Raising a lower bound a few operators at a time: 6 electrons in 6 orbitals of triplet ethyl formate with its C1–C2–O3–C4 dihedral at 30°

Triplet ethyl formate (C₃H₆O₂, SMILES CCOC=O, with its heavy atoms numbered from the left), turned about its C2–O3 bond so that the dihedral C1–C2–O3–C4 is 30° (from 57°). Bond lengths in Å: C2–O3 1.41; C2–H9 1.10. We keep 6 electrons in 6 atom-centred combinations of ROHF/6-31G orbitals of the triplet, and freeze the other 34. They are 1 = sp(C2→O3), 2 = sp(O3→C2), 3 = sp(C2→H9), 4 = s(H9), 5 = p(O5), 6 = sp(C4).

Let a_p and b_p remove an up and a down electron from orbital p, and E_pq = a_p†a_q + b_p†b_q. Then H = Σ h_pq E_pq + ½ Σ (pq|rs) (E_pq E_rs − δ_qr E_ps) is defined by these rounded integrals, with h_pq = h_qp and (pq|rs) = (qp|rs) = (rs|pq). Any others are set to zero. That can drop small repulsion integrals, apart from their mean field, which we add to h. With that and the rounding, this H is only a model of the active space. Energies are in millihartree.
h11 = −2384, h22 = −2705, h33 = −2340, h44 = −1839, h55 = −1714, h66 = −1741, h12 = −514, h13 = −158, h14 = −50, h15 = 27, h16 = 13, h23 = −40, h24 = −31, h25 = 23, h26 = −23, h34 = −408, h35 = 4, h36 = 17, h45 = 2, h46 = 11, h56 = −35
(11|11) = 755, (11|22) = 524, (11|33) = 646, (11|44) = 371, (11|55) = 209, (11|66) = 249, (22|22) = 1043, (22|33) = 392, (22|44) = 268, (22|55) = 226, (22|66) = 342, (33|33) = 806, (33|44) = 490, (33|55) = 192, (33|66) = 220, (44|44) = 809, (44|55) = 157, (44|66) = 186, (55|55) = 705, (55|66) = 343, (66|66) = 567
(12|12) = 15, (13|13) = 66, (14|14) = 5, (26|26) = 8, (34|34) = 14, (56|56) = 5
(11|12) = 26, (11|13) = 28, (11|14) = 15, (11|16) = −12, (11|34) = −20, (11|46) = −4, (11|56) = 4, (22|12) = 8, (22|13) = 32, (22|14) = 13, (22|16) = −9, (22|23) = −22, (22|34) = −10, (22|36) = 6, (22|46) = −10, (22|56) = 9, (33|13) = 24, (33|14) = 4, (33|16) = −10, (33|23) = 12, (33|46) = −4, (44|13) = 18, (44|14) = −21, (44|16) = −4, (44|23) = 7, (44|34) = 27, (44|46) = −5, (55|14) = 4, (55|56) = −7, (66|13) = 12, (66|14) = 5, (66|15) = −4, (66|23) = −5, (66|26) = −5
(12|13) = 7, (13|14) = −4, (13|23) = −4, (13|34) = 5

E₀ is the lowest energy of this finite-basis H for 6 electrons with total spin 1. ⟨H⟩ is linear in the moments γ_pq = ⟨E_pq⟩ and Γ(pq|rs) = ⟨E_pq E_rs⟩ − δ_qr γ_ps, the spin-free one- and two-electron reduced density matrices (RDMs). As H is real, we can take the state to be real, with γ_pq = γ_qp and Γ(pq|rs) = Γ(rs|pq) = Γ(qp|sr). Minimizing ⟨H⟩ over all values of the moments that meet a chosen set of necessary conditions is a semidefinite program, and gives a lower bound (the variational 2-RDM method, or bootstrap).

Our operators are the excitations E_pq, the triplet excitations M_pq = √6 b_p†a_q, the singlet pairs S_pq = b_q a_p + b_p a_q, the triplet pairs T_pq = √6 a_q a_p, the hole pairs S† and T†, and c_p = √2 a_p and c†. The square roots only clear fractions. Averaging a state over all directions of its spin leaves γ and Γ unchanged, so we always do so, for trial states too. Then γ and Γ determine the averages of our operators' products. Normal ordering gives
⟨M_pq†M_rs⟩ = 3δ_pr γ_qs − Γ(qp|rs) − 2Γ(qs|rp)
⟨S_pq†S_rs⟩ = Γ(pr|qs) + Γ(ps|qr)
⟨T_pq†T_rs⟩ = Γ(pr|qs) − Γ(ps|qr)

The N-representability conditions that we impose are:
- Sum rules, two for the number of electrons and one for the total spin: Σ γ_pp = 6, Σ_r Γ(pq|rr) = 5γ_pq and Σ Γ(pq|qp) = −10.
- Box bounds: 0 ≤ γ_pp ≤ 2, 0 ≤ Γ(pp|qq) ≤ 4, and any other γ is within ±1 and Γ within ±2.
- ⟨A†A⟩ ≥ 0 for each single operator A above.
- The square O†O has ⟨O†O⟩ ≥ 0 for every real combination O of the operators in a chosen basis, so that their moment matrix ⟨A†B⟩ is positive semidefinite. It has a block for each type of operator, and the constant 1 counts as type E. Complete blocks give the P (S, T), Q (S†, T†) and G (E, M) conditions.

This H is small enough to diagonalize, so we do that first. To make a trial state, we take the main kets of the exact lowest state, and optimize and round their amplitudes. This trial state, which we don't normalize, gives an upper bound. In its kets, pq creates the singlet pair a_p†b_q† + a_q†b_p†, pp creates a_p†b_p†, and a lone p creates a_p†.
ψ = 100|22 34 5 6⟩ + 98|22 33 5 6⟩ + 87|12 34 5 6⟩ + 79|12 33 5 6⟩ + 70|22 44 5 6⟩ + 63|12 44 5 6⟩ + 50|11 34 5 6⟩ + 44|11 33 5 6⟩ + 39|11 44 5 6⟩ − 5|22 33 4 5⟩ + 5|33 55 2 6⟩ + 5|33 66 2 5⟩ + 5|34 55 2 6⟩ + 4|22 44 3 5⟩ + 4|34 66 2 5⟩ − 3|11 22 5 6⟩ − 3|12 33 4 5⟩ + 3|12 44 3 5⟩ + 3|13 24 5 6⟩ − 3|24 33 5 6⟩ + 3|33 55 1 6⟩ + 3|33 66 1 5⟩ + 3|34 55 1 6⟩ + 3|34 66 1 5⟩ + 3|44 55 2 6⟩ + 3|44 66 2 5⟩ − 2|11 24 5 6⟩ − 2|12 66 3 5⟩ − 2|12 66 4 5⟩ − 2|22 66 3 5⟩ − 2|22 66 4 5⟩ + 2|44 55 1 6⟩ + 2|44 66 1 5⟩
Its energy is U ≈ −9511.182, and its correlation energy, counted from the determinant of its most occupied natural orbitals, is 32. The orbitals hold 0.72, 1.28, 1.10, 0.90, 1.00 and 1.00 electrons. By the gap we mean U minus the lower bound, and by a gain or loss a rise or fall of the lower bound. We also solve with complete blocks beforehand, and use that bound and E₀ to judge our progress and decide when to stop.

We start with these operators in the basis:
Complete blocks: E, S†, T†
The bound is then −9527.11.

At each step we look for single operators or small groups that would rule out the current minimizer, and shortlist them, mainly by cheap estimates that use ψ. We try each candidate by solving again, and keep the one that raises the bound most per operator. Those that we show or work through are picked afterwards: the winner, and a sample that favours large gains and violations. Choices are made before rounding, and ties or very near ties are broken arbitrarily. Gains, losses and computed bounds follow from the rounded gaps, so a very small gain or loss shows as zero. Moments, matrix entries, weights and other diagnostics are each rounded from unrounded values, so they can disagree in the last digits, or show as zero when small. Numbers are computed in floating point unless they are called proved. Proved bounds are rounded outwards, and the windows between them come from the printed numbers, as do percentages. By the minimizer we mean the optimal moments, taken near their analytic centre if they aren't unique.

The dual solution is a certificate: it writes ⟨H⟩ as the bound plus nonnegative terms, such as weighted squares. A term's slack is its value in ψ, so the slacks add up to the gap and show where the bound, or ψ, falls short. In a tight certificate, an operator's square can therefore have a large weight only if the operator nearly annihilates ψ. A certificate's split into squares isn't unique, so squares that we quote in different places can come from different splits. In tables, O combines the new operators, and perhaps some already in the basis, so that its square has a negative average at the minimizer.

Step 1. The gap is 15.93. We try 12 candidates, and show 7.
The off-diagonal moments that lower the minimizer's energy most, relative to ψ, are Γ(13|31) = −0.45 (−0.40 in ψ; coefficient 66 in ⟨H⟩, counting every term with this moment), γ13 = 0.018 (0.009 in ψ; coefficient −316 in ⟨H⟩) and Γ(13|13) = −0.022 (−0.006 in ψ; coefficient 66 in ⟨H⟩).
add | O | ⟨O†O⟩ | in ψ | gain
M11, M21 | M21 + 0.5 M11 | −0.077 | 0.016 | 2.90
M11, M21, M33, M43 | M21 + 0.8 M43 + 0.6 M33 + 0.5 M11 | −0.23 | 0.046 | 8.63
M11, M22 | M11 + M22 | −0.075 | 0.010 | 1.76
M21, M22 | M21 − 0.5 M22 | −0.036 | 0.014 | 1.75
M33, M34, M43 | M33 + 0.8 M43 − 0.5 M34 | −0.14 | 0.027 | 3.39
M34, M44 | M34 + 0.7 M44 | −0.074 | 0.0046 | 2.56
S34, S44 | S44 − 0.7 S34 | −0.028 | 0.0024 | 1.04
We keep M11, M21, M33 and M43. The operator M33 + 0.9 M43 puts an electron into the bonding combination of sp(C2→H9) and s(H9), φ3 + 0.9φ4 (where φ_p is orbital p), which already holds 1.98 electrons. So its square averages to only 0.045 in ψ, against 1.8 for M33 alone. The new certificate has M33 in the square of M43 + 0.92 M33 + 0.14 M21 + 0.04 M11, with weight 71.

Step 2. The gap is 7.30. We try 30 candidates.
Slack in each block or other part of the certificate, leaving out any that rounds to zero: single operators 0.4, E 3.6, M 0.9, S† 1.8, T† 0.6.
Terms with most slack, taking at most one from each block: the square of E44 + 0.99 E33 + 0.72 E11 − 2.9 + … with weight 171 has 0.7; the square of S33† + 0.92 S34† + 0.52 S12† + 0.38 S11† + … with weight 92 has 0.7; the square of M21 + 0.58 M11 + 0.1 M43 + 0.06 M33 with weight 97 has 0.5.
Off the diagonal, the energy is lowered most by γ13 = 0.027 (0.009 in ψ; coefficient −316 in ⟨H⟩), Γ(13|13) = −0.029 (−0.006 in ψ; coefficient 66 in ⟨H⟩), γ36 = −0.07 (−0.03 in ψ; coefficient 34 in ⟨H⟩) and Γ(13|31) = −0.424 (−0.404 in ψ; coefficient 66 in ⟨H⟩).
As a check, we then solve for each operator not yet in block M, with these gains: M12 → 0.81; M13 → 0.11; M14 → 0.12; M15 → 0.01; M16 → 0.02; M22 → 0.17; M23 → 0.13; M24 → 0.13; M25 → 0.01; M26 → 0.02; M31 → 0.15; M32 → 0.14; M34 → 0.58; M35 → 0.00; M36 → 0.03; M41 → 0.17; M42 → 0.18; M44 → 0.47; M45 → 0.00; M46 → 0.04; M51 → 0.21; M52 → 0.20; M53 → 0.04; M54 → 0.04; M55 → 0.01; M56 → 0.01; M61 → 0.25; M62 → 0.20; M63 → 0.32; M64 → 0.30; M65 → 0.02; M66 → 0.30.
The best of these is also the best of our candidates. We keep M12, which moves an electron from sp(O3→C2) to sp(C2→O3) and flips its spin. The operator M12 − 1.3 M11 takes an electron from the antibonding combination of sp(O3→C2) and sp(C2→O3), φ2 − 1.3φ1, which holds only 0.016 electrons. So its square averages to only 0.030 in ψ, against 2.2 for M12 alone. The new certificate has M12 in the square of M11 + 0.84 M21 − 0.45 M12 + 0.14 M43 + …, with weight 71, and its cross terms with M12 supply −190 of the coefficient −1028 of γ12 in ⟨H⟩.

Step 3. The gap is 6.49. We try 30 candidates, and show 8.
(a) The minimizer has Γ(34|34) = 0.388 (0.399 in ψ; coefficient 14 in ⟨H⟩) and Γ(33|44) = 0.593 (0.587 in ψ). For A = M33, B = M34 and C = M43,
⟨A†A⟩ = 3γ33 − 3Γ(33|33) = 1.771
⟨A†B⟩ = 3γ34 − 3Γ(33|34) = 1.271, ⟨B†B⟩ = 3γ44 − 2Γ(33|44) − Γ(34|43) = 0.900
⟨A†C⟩ = −3Γ(33|34) = −1.647, ⟨B†C⟩ = −3Γ(34|34) = −1.163, ⟨C†C⟩ = 3γ33 − 2Γ(33|44) − Γ(34|43) = 1.54
So O = A − 0.9B + 0.4C has ⟨O†O⟩ = −0.022, against 0.0049 in ψ.
Adding M34 gains 0.61.
(b) The minimizer has Γ(33|44) = 0.593 (0.587 in ψ) and Γ(34|43) = 0.593 (0.583 in ψ; coefficient 14 in ⟨H⟩). For A = M43, B = M33, C = M21 and D = M32,
⟨A†A⟩ = 3γ33 − 2Γ(33|44) − Γ(34|43) = 1.5360
⟨A†B⟩ = −3Γ(33|34) = −1.64727, ⟨B†B⟩ = 3γ33 − 3Γ(33|33) = 1.7706
⟨A†C⟩ = −Γ(12|43) − 2Γ(13|42) = −0.0687, ⟨B†C⟩ = −Γ(12|33) − 2Γ(13|32) = 0.0275, ⟨C†C⟩ = 3γ11 − 2Γ(11|22) − Γ(12|21) = 0.54
⟨A†D⟩ = −3Γ(23|43) = −0.043, ⟨B†D⟩ = 3γ23 − 3Γ(23|33) = −0.017, ⟨C†D⟩ = −3Γ(12|32) = −0.02, ⟨D†D⟩ = 3γ22 − 2Γ(22|33) − Γ(23|32) = 1.63
So O = A + 0.93B + 0.1C + 0.04D has ⟨O†O⟩ = −0.0020, against 0.0084 in ψ.
Adding M32 gains 0.12.
Gains from other candidates: M22, M34 and M44 → 1.35; M22 and M44 → 0.88; M44 → 0.52; M46 → 0.05; M62 → 0.07; T34 and T36 → 0.57.
We keep M34, which moves an electron from s(H9) to sp(C2→H9) and flips its spin. The operator M34 − 0.9 M33 takes an electron from the antibonding combination of s(H9) and sp(C2→H9), φ4 − 0.9φ3, which holds only 0.019 electrons. So its square averages to only 0.057 in ψ, against 0.93 for M34 alone. The new certificate has M34 in the square of M33 − 0.93 M34 + 0.36 M43 − 0.12 M12 + …, with weight 36, and its cross terms with M34 supply −201 of the coefficient −816 of γ34 in ⟨H⟩.

Step 4. The gap is 5.88. We try 30 candidates, and show 11.
(a) The minimizer has Γ(16|61) = −0.25 (−0.36 in ψ; coefficient 0 in ⟨H⟩) and Γ(16|62) = −0.437 (−0.471 in ψ; coefficient 0 in ⟨H⟩). For A = M21, B = M11 and C = M66,
⟨A†A⟩ = 3γ11 − 2Γ(11|22) − Γ(12|21) = 0.542
⟨A†B⟩ = −3Γ(11|12) = −0.9335, ⟨B†B⟩ = 3γ11 − 3Γ(11|11) = 1.619
⟨A†C⟩ = −Γ(12|66) − 2Γ(16|62) = −0.064, ⟨B†C⟩ = −Γ(11|66) − 2Γ(16|61) = −0.23, ⟨C†C⟩ = 3γ66 − 3Γ(66|66) = 2.98
So O = A + 0.6B + 0.07C has ⟨O†O⟩ = −0.0090, against 0.020 in ψ.
Adding M66 gains 0.38.
(b) The minimizer has Γ(34|43) = 0.592 (0.583 in ψ; coefficient 14 in ⟨H⟩) and Γ(36|44) = −0.061 (−0.031 in ψ; coefficient 0 in ⟨H⟩). For A = T34 and B = T46,
⟨A†A⟩ = Γ(33|44) − Γ(34|43) = 0
⟨A†B⟩ = Γ(34|46) − Γ(36|44) = 0.104, ⟨B†B⟩ = Γ(44|66) − Γ(46|64) = 1.39
So O = A − 0.1B has ⟨O†O⟩ = −0.0069, against 0.0064 in ψ.
Adding T34 and T46 gains 0.45.
(c) The minimizer has Γ(33|44) = 0.592 (0.587 in ψ) and Γ(34|63) = −0.08 (−0.04 in ψ; coefficient 0 in ⟨H⟩). For A = M43, B = M33 and C = M64,
⟨A†A⟩ = 3γ33 − 2Γ(33|44) − Γ(34|43) = 1.5352
⟨A†B⟩ = −3Γ(33|34) = −1.6487, ⟨B†B⟩ = 3γ33 − 3Γ(33|33) = 1.7723
⟨A†C⟩ = −3Γ(34|64) = −0.019, ⟨B†C⟩ = −Γ(33|46) − 2Γ(34|63) = 0.117, ⟨C†C⟩ = 3γ44 − 2Γ(44|66) − Γ(46|64) = 1.39
So O = A + 0.93B − 0.06C has ⟨O†O⟩ = −0.0043, against 0.0063 in ψ.
Adding M64 gains 0.23.
Gains from other candidates: M22 → 0.24; M22 and M44 → 0.74; M22, M44 and M64 → 1.10; M32 → 0.04; M36 → 0.23; M44 → 0.24; M61 → 0.09; T24, T34 and T36 → 0.63.
We keep M66, which flips the spin in sp(C4).

Step 5. The gap is 5.50. We try 30 candidates, and show 11.
(a) The minimizer has Γ(34|43) = 0.591 (0.583 in ψ; coefficient 14 in ⟨H⟩). For A = M33 and B = M44,
⟨A†A⟩ = 3γ33 − 3Γ(33|33) = 1.7697
⟨A†B⟩ = −Γ(33|44) − 2Γ(34|43) = −1.7733, ⟨B†B⟩ = 3γ44 − 3Γ(44|44) = 1.7712
So O = A + B has ⟨O†O⟩ = −0.0057, against 0.0064 in ψ.
Adding M44 gains 0.28.
(b) The minimizer has Γ(23|32) = −0.665 (−0.699 in ψ; coefficient 0 in ⟨H⟩) and Γ(14|41) = −0.294 (−0.313 in ψ; coefficient 5 in ⟨H⟩). For A = M33, B = M44, C = M11 and D = M22,
⟨A†A⟩ = 3γ33 − 3Γ(33|33) = 1.77
⟨A†B⟩ = −Γ(33|44) − 2Γ(34|43) = −1.773, ⟨B†B⟩ = 3γ44 − 3Γ(44|44) = 1.77
⟨A†C⟩ = −Γ(11|33) − 2Γ(13|31) = 0.061, ⟨B†C⟩ = −Γ(11|44) − 2Γ(14|41) = −0.075, ⟨C†C⟩ = 3γ11 − 3Γ(11|11) = 1.62
⟨A†D⟩ = −Γ(22|33) − 2Γ(23|32) = −0.099, ⟨B†D⟩ = −Γ(22|44) − 2Γ(24|42) = 0.031, ⟨C†D⟩ = −Γ(11|22) − 2Γ(12|21) = −1.615, ⟨D†D⟩ = 3γ22 − 3Γ(22|22) = 1.62
So O = A + B + 0.9C + 0.9D has ⟨O†O⟩ = −0.15, against 0.009 in ψ.
Adding M22 and M44 gains 1.04, and separately they gain 0.34 and 0.28.
(c) The minimizer has Γ(34|43) = 0.591 (0.583 in ψ; coefficient 14 in ⟨H⟩) and Γ(36|44) = −0.061 (−0.031 in ψ; coefficient 0 in ⟨H⟩). For A = T34 and B = T46,
⟨A†A⟩ = Γ(33|44) − Γ(34|43) = 0
⟨A†B⟩ = Γ(34|46) − Γ(36|44) = 0.105, ⟨B†B⟩ = Γ(44|66) − Γ(46|64) = 1.36
So O = A − 0.1B has ⟨O†O⟩ = −0.0074, against 0.0064 in ψ.
Adding T34 and T46 gains 0.49.
Gains from other candidates: M16 → 0.04; M22 → 0.34; M31 → 0.09; M52 → 0.10; M53 → 0.06; M63 → 0.25; S11, S12 and S66 → 0.02; T34 and T36 → 0.50.
We keep M22 and M44. The sum M33 + M44 is √6 times the spin-lowering operator of sp(C2→H9) and s(H9) together, whose spins largely cancel: its square averages to 0.006 in ψ, against 1.8 for M44 alone. The new certificate has M44 in the square of M33 + 0.89 M44 + 0.42 M22 + 0.27 M43 + …, with weight 46.

Step 6. The gap is 4.46. We try 31 candidates, and show 7.
Slack by part: single operators 0.14, E 2.93, M 0.56, S† 0.66, T† 0.17.
Terms with most slack: the square of E44 + 0.89 E13 + 0.85 E33 − 1.98 + … with weight 65 has 1.0; the square of S34† + 0.68 S33† + 0.57 S44† + 0.28 S22† + … with weight 58 has 0.37; the square of M33 + 0.52 M44 + 0.38 M43 + 0.19 M11 + … with weight 86 has 0.28.
(a) The minimizer has γ36 = −0.063 (−0.029 in ψ; coefficient 34 in ⟨H⟩) and Γ(34|43) = 0.590 (0.583 in ψ; coefficient 14 in ⟨H⟩). For A = M33, B = M34, C = M44 and D = M36,
⟨A†A⟩ = 3γ33 − 3Γ(33|33) = 1.7710
⟨A†B⟩ = 3γ34 − 3Γ(33|34) = 1.2689, ⟨B†B⟩ = 3γ44 − 2Γ(33|44) − Γ(34|43) = 0.912
⟨A†C⟩ = −Γ(33|44) − 2Γ(34|43) = −1.7711, ⟨B†C⟩ = −3Γ(34|44) = −1.2687, ⟨C†C⟩ = 3γ44 − 3Γ(44|44) = 1.772
⟨A†D⟩ = 3γ36 − 3Γ(33|36) = −0.087, ⟨B†D⟩ = 3γ46 − 2Γ(33|46) − Γ(34|63) = 0.036, ⟨C†D⟩ = −2Γ(34|46) − Γ(36|44) = −0.019, ⟨D†D⟩ = 3γ66 − 2Γ(33|66) − Γ(36|63) = 1.34
So O = A − 0.6B + 0.6C + 0.1D has ⟨O†O⟩ = −0.0079, against 0.010 in ψ.
Adding M36 gains 0.28.
(b) The minimizer has Γ(16|16) = −0.017 (0.000 in ψ; coefficient 0 in ⟨H⟩), Γ(16|26) = 0.015 (0.000 in ψ; coefficient 0 in ⟨H⟩), Γ(11|11) = 0.180, Γ(11|12) = 0.311, Γ(11|22) = 0.54, Γ(12|21) = 0.54 and Γ(66|66) = 0.010. For O = S11 + S66 − 0.6 S12,
⟨O†O⟩ = 2Γ(11|11) + 2Γ(66|66) + 0.36[Γ(11|22) + Γ(12|21)] + 4Γ(16|16) − 2.4Γ(11|12) − 2.4Γ(16|26) = 0.360 + 0.020 + 0.389 − 0.068 − 0.746 − 0.036 = −0.081, against 0.0071 in ψ.
Adding S11, S12 and S66 gains 0.02. The new minimizer satisfies this square mainly by moving Γ(16|16) from −0.017 to −0.002.
Gains from other candidates: M46 → 0.25; M62 → 0.03; M64 → 0.28; T24, T34 and T36 → 0.56; T34 and T46 → 0.39.
We keep M36, which moves an electron from sp(C4) to sp(C2→H9) and flips its spin. The new certificate has M36 in the square of M33 + 0.4 M44 + 0.39 M43 + 0.04 M36 + …, with weight 103, and its cross terms with M36 supply 22 of the coefficient 34 of γ36 in ⟨H⟩.

Step 7. The gap is 4.18. We try 31 candidates, and show 10.
(a) The minimizer has Γ(16|16) = −0.018 (0.000 in ψ; coefficient 0 in ⟨H⟩), Γ(16|26) = 0.015 (0.000 in ψ; coefficient 0 in ⟨H⟩), Γ(11|11) = 0.181, Γ(11|12) = 0.311, Γ(11|22) = 0.54, Γ(12|21) = 0.54 and Γ(66|66) = 0.009. For O = S11 + S66 − 0.6 S12,
⟨O†O⟩ = 2Γ(11|11) + 2Γ(66|66) + 0.36[Γ(11|22) + Γ(12|21)] + 4Γ(16|16) − 2.4Γ(11|12) − 2.4Γ(16|26) = 0.362 + 0.018 + 0.389 − 0.072 − 0.746 − 0.036 = −0.085, against 0.0071 in ψ.
Adding S11, S12 and S66 gains 0.02.
(b) The minimizer has Γ(34|43) = 0.590 (0.583 in ψ; coefficient 14 in ⟨H⟩) and Γ(34|63) = −0.061 (−0.036 in ψ; coefficient 0 in ⟨H⟩). For A = M33, B = M43, C = M44 and D = M64,
⟨A†A⟩ = 3γ33 − 3Γ(33|33) = 1.7705
⟨A†B⟩ = −3Γ(33|34) = −1.6501, ⟨B†B⟩ = 3γ33 − 2Γ(33|44) − Γ(34|43) = 1.5409
⟨A†C⟩ = −Γ(33|44) − 2Γ(34|43) = −1.7689, ⟨B†C⟩ = 3γ34 − 3Γ(34|44) = 1.6481, ⟨C†C⟩ = 3γ44 − 3Γ(44|44) = 1.773
⟨A†D⟩ = −Γ(33|46) − 2Γ(34|63) = 0.094, ⟨B†D⟩ = −3Γ(34|64) = −0.006, ⟨C†D⟩ = −3Γ(44|46) = −0.007, ⟨D†D⟩ = 3γ44 − 2Γ(44|66) − Γ(46|64) = 1.36
So O = A + 0.6B + 0.43C − 0.06D has ⟨O†O⟩ = −0.0035, against 0.0050 in ψ.
Adding M64 gains 0.24.
Gains from other candidates: M13 → 0.07; M15 → 0.00; M55 → 0.01; M61 → 0.05; M63 → 0.21; M65 → 0.00; T24, T34 and T36 → 0.32; T34 and T46 → 0.18.
We keep M64, which moves an electron from s(H9) to sp(C4) and flips its spin.

Step 8. The gap is 3.94. We try 30 candidates, and show 11.
(a) The minimizer has Γ(34|43) = 0.589 (0.583 in ψ; coefficient 14 in ⟨H⟩). For A = T34 and B = T46,
⟨A†A⟩ = Γ(33|44) − Γ(34|43) = 0
⟨A†B⟩ = Γ(34|46) − Γ(36|44) = 0.078, ⟨B†B⟩ = Γ(44|66) − Γ(46|64) = 1.36
So O = A − 0.06B has ⟨O†O⟩ = −0.0045, against 0.0021 in ψ.
Adding T34 and T46 gains 0.19.
(b) The minimizer has Γ(34|43) = 0.589 (0.583 in ψ; coefficient 14 in ⟨H⟩). For A = T34 and B = T36,
⟨A†A⟩ = Γ(33|44) − Γ(34|43) = 0
⟨A†B⟩ = Γ(33|46) − Γ(34|63) = 0.087, ⟨B†B⟩ = Γ(33|66) − Γ(36|63) = 1.65
So O = A − 0.05B has ⟨O†O⟩ = −0.0046, against 0.0018 in ψ.
Adding T34 and T36 gains 0.19.
(c) The minimizer has Γ(13|13) = −0.032 (−0.006 in ψ; coefficient 66 in ⟨H⟩). For A = S11, B = S33, C = S34 and D = S12,
⟨A†A⟩ = 2Γ(11|11) = 0.361
⟨A†B⟩ = 2Γ(13|13) = −0.064, ⟨B†B⟩ = 2Γ(33|33) = 1.026
⟨A†C⟩ = 2Γ(13|14) = −0.023, ⟨B†C⟩ = 2Γ(33|34) = 1.099, ⟨C†C⟩ = Γ(33|44) + Γ(34|43) = 1.179
⟨A†D⟩ = 2Γ(11|12) = 0.622, ⟨B†D⟩ = 2Γ(13|23) = 0.031, ⟨C†D⟩ = Γ(13|24) + Γ(14|23) = 0.053, ⟨D†D⟩ = Γ(11|22) + Γ(12|21) = 1.08
So O = A + 0.8B − 0.7C − 0.6D has ⟨O†O⟩ = −0.049, against 0.0054 in ψ.
Adding S11, S12, S33 and S34 gains 0.71.
Gains from other candidates: M13 → 0.07; M14 → 0.07; M23 → 0.08; M24 → 0.09; M51 → 0.05; M54 → 0.04; M61 → 0.05; S11, S12 and S66 → 0.02.
We keep S11, S12, S33 and S34. The operator S34 − 0.9 S33 takes an electron from the antibonding combination of s(H9) and sp(C2→H9), φ4 − 0.9φ3, which holds only 0.019 electrons. So its square averages to only 0.030 in ψ, against 1.2 for S34 alone. The new certificate has S34 in the square of S11 − 0.58 S12 + 0.41 S33 − 0.33 S34, with weight 46.

Step 9. The gap is 3.23. We try 32 candidates, and show 6.
Slack by part: E 2.04, M 0.55, S 0.15, S† 0.35, T† 0.14.
Terms with most slack: the square of E33 + 0.6 E22 − 0.46 E13 − 2.17 + … with weight 99 has 0.7; the square of M11 − 0.81 M33 + 0.74 M21 − 0.65 M12 + … with weight 47 has 0.23; the square of S34† + 0.75 S33† + 0.5 S44† + 0.47 S66† + … with weight 28 has 0.15.
add | O | ⟨O†O⟩ | in ψ | gain
M24 | M21 − 0.58 M22 − 0.05 M24 + 0.03 M44 | −0.0020 | 0.0040 | 0.13
M51 | M43 + 0.94 M33 + 0.86 M22 + 0.84 M11 − 0.07 M51 − 0.03 M64 | −0.0021 | 0.0068 | 0.05
S14 | S11 − 0.6 S12 − 0.1 S14 + 0.05 S33 | −0.0021 | 0.0048 | 0.17
S23 | S11 − 0.58 S12 − 0.06 S23 + 0.05 S33 | −0.0022 | 0.0037 | 0.16
S56 | S11 − 0.6 S12 − 0.5 S56 | −0.0058 | 0.0026 | 0.00
T24, T34, T46 | T34 − 0.06 T46 − 0.03 T24 | −0.0045 | 0.0023 | 0.18
We keep S14, which takes a singlet pair from sp(C2→O3) and s(H9). The new certificate has S14 in the square of S11 − 0.58 S12 + 0.27 S33 − 0.07 S14 + …, with weight 76.

Step 10. The gap is 3.06. We try 43 candidates, and show 10.
add | O | ⟨O†O⟩ | in ψ | gain
M13, M14 | M11 − M34 − 0.9 M12 + 0.7 M33 − 0.44 M14 + 0.4 M13 | −0.0076 | 0.018 | 0.13
M16, M61, M62 | M33 − 0.65 M34 + 0.6 M43 + 0.5 M61 − 0.38 M62 − 0.05 M16 | −0.0090 | 0.019 | 0.05
M24 | M21 − 0.58 M22 − 0.04 M24 + 0.03 M43 + 0.02 M66 | −0.0012 | 0.0043 | 0.06
M41, M42 | M33 − 0.7 M34 + 0.5 M44 − 0.46 M41 + 0.34 M42 + 0.05 M36 | −0.012 | 0.012 | 0.07
M51 | M43 + 0.94 M33 + 0.75 M22 + 0.73 M11 − 0.07 M51 − 0.03 M64 | −0.0019 | 0.0063 | 0.03
M54 | M21 − 0.58 M22 + 0.03 M43 − 0.03 M54 + 0.02 M66 | −0.00079 | 0.0047 | 0.03
S44 | S11 + S44 − 0.7 S34 − 0.6 S12 | −0.011 | 0.0038 | 0.05
S56 | S11 − 0.6 S12 − 0.4 S56 + 0.04 S33 | −0.0050 | 0.0025 | 0.00
S66 | S11 + S66 − 0.6 S12 | −0.091 | 0.0071 | 0.02
T24, T34, T36 | T34 − 0.05 T36 − 0.03 T24 | −0.0039 | 0.0020 | 0.13
We keep M13 and M14. The operator M13 − 1.1 M14 takes an electron from the antibonding combination of sp(C2→H9) and s(H9), φ3 − 1.1φ4, which holds only 0.019 electrons. So its square averages to only 0.082 in ψ, against 2.2 for M13 alone. The new certificate has M13 in the square of M11 + 0.63 M33 − 0.6 M12 − 0.22 M34 − 0.09 M14 + 0.08 M13 + …, with weight 57, and its cross terms with M13 supply 6.0 of the coefficient 10 of Γ(13|43) in ⟨H⟩.

Step 11. The gap is 2.934. We try 39 candidates, and show 8.
add | O | ⟨O†O⟩ | in ψ | gain
M31 | M43 − 0.94 M44 + 0.22 M22 + 0.17 M12 + 0.06 M31 − 0.06 M36 | −0.0010 | 0.0052 | 0.018
M31, M32 | M33 − 0.6 M34 + 0.6 M43 + 0.33 M31 − 0.25 M32 + 0.05 M21 | −0.0037 | 0.0047 | 0.113
M54 | M21 − 0.58 M22 − 0.03 M54 + 0.02 M13 + 0.02 M44 + 0.02 M66 | −0.00086 | 0.0047 | 0.043
M61 | M34 + 0.84 M11 + 0.817 M22 + 0.72 M44 + 0.046 M61 − 0.035 M64 | −0.00017 | 0.0052 | 0.017
S36 | S33 − 0.93 S34 − 0.1 S14 + 0.07 S36 | −0.0025 | 0.0037 | 0.064
S56 | S11 − 0.6 S12 − 0.4 S56 + 0.05 S33 | −0.0052 | 0.0031 | 0.001
S66 | S66 + 0.9 S11 − 0.6 S12 | −0.087 | 0.013 | 0.032
T24, T34, T36 | T34 − 0.05 T36 − 0.03 T24 | −0.0040 | 0.0020 | 0.166
We keep S36, which takes a singlet pair from sp(C2→H9) and sp(C4).

Step 12. The gap is 2.870. We try 36 candidates, and show 7.
add | O | ⟨O†O⟩ | in ψ | gain
M31, M32 | M33 − 0.67 M34 + 0.52 M44 + 0.3 M31 − 0.24 M32 + 0.05 M36 | −0.0030 | 0.0062 | 0.101
M54 | M21 − 0.58 M22 + 0.03 M43 − 0.03 M54 + 0.02 M13 + 0.02 M66 | −0.00068 | 0.0048 | 0.038
S25 | S33 − 0.93 S34 − 0.07 S14 + 0.07 S36 + 0.03 S25 | −0.00052 | 0.0033 | 0.012
S56 | S11 − 0.6 S12 − 0.4 S56 + 0.05 S33 | −0.0060 | 0.0031 | 0.002
S66 | S66 + 0.9 S11 − 0.5 S12 | −0.11 | 0.007 | 0.044
T14, T34, T36 | T34 − 0.05 T36 − 0.03 T14 | −0.0022 | 0.0016 | 0.091
T24, T34, T36 | T34 − 0.05 T36 − 0.03 T24 | −0.0025 | 0.0020 | 0.122
We keep M31 and M32.

With 21 operators added, the bound is −9513.951 and the gap is 2.769. We stop here to keep the program small.

Gains from completing one block: M → 0.246; S → 0.266; T → 0.151.
Completing every block, which gives all of P, Q and G, would leave a gap of 2.139. Adding the T1 and T2 conditions as well, ⟨O†O + OO†⟩ ≥ 0 for every cubic O, would leave 0.692.

The sum-of-squares certificate for the conditions that we chose, rounded to rational numbers and verified in exact arithmetic, proves E₀ ≥ −9513.951. These are some of its main squares:
weight | operator | slack
585 | E33 + 0.53 E11 + 0.52 E44 − 2.31 + … | 0.29
481 | E22 − 0.42 E21 + 0.25 E11 − 1.48 + … | 0.17
345 | E44 + 0.46 E34 − 0.37 E43 − 1.04 + … | 0.15
225 | E11 + 0.58 E21 − 0.29 E12 − 1.01 + … | 0.13
105 | M33 − 0.45 M34 + 0.38 M44 + 0.32 M43 + … | 0.19
67 | M21 + 0.54 M11 − 0.53 M22 − 0.42 M12 + … | 0.17
The sum E33 + E44 counts the electrons in sp(C2→H9) and s(H9) together, and that number fluctuates much less than its parts: its variance is 0.0018 in ψ, against 0.40 for E33 alone.

With the trial state, we have proved −9513.951 ≤ E₀ ≤ −9511.181, a window of 2.770, or 8.7% of ψ's correlation energy. Our earlier diagonalization gave E₀ ≈ −9511.839, so the lower bound is off by 2.112 and the upper by 0.658.